Onsager's bound for 65 line charges in an anisotropic harmonic trap

65 classical line charges (or point vortices) move in a plane: 50 of kind A (charge q = 1) and 15 of kind B (charge q = 6). A pair at distance r has the energy −qq′ ln r, and the trap gives each particle q(x² + 3y²)/2. Enclose the lowest energy E₀.

Bounds are rounded outwards (lower ones down, upper ones up). Gaps come from the printed bounds.

Onsager's idea is to smear each charge over a disc of radius a. By Newton's theorem that can only lower the repulsions, and it adds the self-energy q²(1/8 − ½ ln a). The result is a charged fluid, whose energy is convex in its density, so it can't lie below the fluid's equilibrium.

The fluid. A uniform ellipse with charge Q = 140 and semi-axes X, Y has the inner field 2Q(x/X, y/Y)/(X + Y). To cancel the trap it needs X(X + Y) = 280 and Y(X + Y) = 280/3. So (X + Y)² = 1120/3, X = 14.4914 and Y = 4.8305. Its energy is Q²[3/8 − ½ ln((X + Y)/2)] = 19600[3/8 − ¼ ln(280/3)] = −14877.269.

Smearing also raises a particle's trap energy by (1/2)qa². The two costs are least at a² = (1/2)q, when the disc has the fluid's density, and then total q²(3/8 − ½ ln a). The table uses the unrounded a.
kind | a | cost each | cost in all
A | 0.7071 | 0.54829 | 27.415
B | 1.7321 | 3.61249 | 54.187
Subtracting 81.602 gives E₀ ≥ −14958.871.

The best of 300 numerical descents gives −14958.871 ≤ E₀ ≤ −14957.940. Smearing adds 73.75 to each of its second moments Σqx², which the table compares with the fluid's.
axis | fluid's edge | farthest particle | fluid's moment | crystal's | smeared crystal's
x | 14.49 | 13.74 | 7350 | 7278 | 7352
y | 4.83 | 4.30 | 816.7 | 742.4 | 816.2

Overlapping discs account for 13.7% of the gap (uncertified, from unrounded values): 42 AA pairs within 1.41, the closest at 1.15 (2.7%); 66 AB pairs within 2.44, the closest at 2.14 (10.0%) and 11 BB pairs within 3.46, the closest at 3.24 (1.0%). The rest is the smeared crystal's energy above the fluid's. Relative to Σq² = 590, the gap is 0.16%. Other shapes, each at its best size, do no better:
smearing | lower bound | gap
hollow rings | −14987.4 | 5.0%
Gaussian clouds | −14970.3 | 2.1%
discs of one radius, 1.452 | −14988.6 | 5.2%